Bounds on the spin states of a ligand-bridged pair of spin-1/2 ions

The cluster has three orbitals and four electrons, with model parameters in eV:
- ions A and B: orbital d₁ at ε = 0; U = 3
- ligand L: orbital p at ε = −4; U = 4
Each atom has Σ εᵢnᵢ + U Σ nᵢ↑nᵢ↓. The hopping −t Σσ (c†ᵢσ cⱼσ + h.c.) has t = 0.6 for A(d₁)–L(p) and B(d₁)–L(p).

E(S) is this finite model's lowest energy with total spin S, measured from −4 eV, the rounded minimum without hopping. Which spin is lowest, and how much of the Hilbert space does a proof need?

Bounds are rounded outwards (lower ones down, upper ones up, after a tiny safety margin that can shift even round values). Unless stated otherwise, differences and percentages come from the printed numbers, and those marked ≤ are rounded up.

Write n(s) for an atom with n electrons and spin s. The atomic multiplets used below are
- A and B: 0(0) at 0; 1(1/2) at 0; 2(0) at 3
- L: 0(0) at 0; 1(1/2) at −4; 2(0) at −4

Sort the states of spin S into classes by the multiplet on each atom, merging classes that differ by a symmetry of the bond pattern. If a state's parts have lengths xₖ, then ⟨H⟩ ≥ Σ fₖxₖ² − 2Σ τₖₗxₖxₗ, where fₖ is class k's atomic energy and τₖₗ, for l < k, is the norm of the hopping between two classes. So this comparison matrix's lowest eigenvalue bounds E(S) from below. The matrix has four classes for S = 0 and two classes for S = 1.

class | A L B | f | τ to earlier rows, S = 0 | τ to earlier rows, S = 1 | x² at the bound, S = 0 | true weight
1 | 1(1/2) 2(0) 1(1/2) | 0 | – | – | 0.915 | 0.915
2 | 2(0) 1(1/2) 1(1/2) | 3 | 0.849 to 1 | 0.849 to 1 | 0.079 | 0.079
3 | 2(0) 2(0) 0(0) | 3 | 0.849 to 2 | no such state | 0.005 | 0.005
4 | 2(0) 0(0) 2(0) | 10 | 1.20 to 2 | no such state | 0.001 | 0.001

With their entries unrounded, the matrices' lowest eigenvalues are at least −0.2494 and −0.2234. Next, keep all states below a cut in f. Alone they give an upper bound. Keeping their coupling to the rest, whose own block is replaced by floors from its comparison matrix, gives a lower bound. For S = 0 the cuts keep 1 and 5 of 6 states. The last row is a verified diagonalization, and the others took 0.03 s in all.

method | E(0) | E(1)
classes by charge alone | ≥ −0.250 | ≥ −0.224
classes by multiplet | ≥ −0.250 | ≥ −0.224
cut at 1 eV | [−0.250, 0.001] | [−0.224, 0.001]
cut at 6 eV | [−0.250, −0.238] | [−0.224, −0.223]
all states | [−0.2494, −0.2493] | [−0.2234, −0.2233]

For S = 0 the multiplet bound is tight to 10⁻⁶ eV before rounding. The ground state is a singlet, and the triplet is 25.9 to 26.1 meV higher. Given its upper bound, the rows down to classes by charge alone already exclude the other spin shown.

With every hopping scaled, the bound by multiplet and a numerical eigenvector give these brackets.

factor | E(0) | E(1) | width/|E(0)|
0.25 | [−0.01505, −0.01504] | [−0.01493, −0.01492] | ≤0.07%
0.5 | [−0.06069, −0.06068] | [−0.05885, −0.05884] | ≤0.02%
1.5 | [−0.57532, −0.57531] | [−0.46724, −0.46723] | ≤0.01%
2 | [−1.03076, −1.03075] | [−0.76496, −0.76495] | ≤0.01%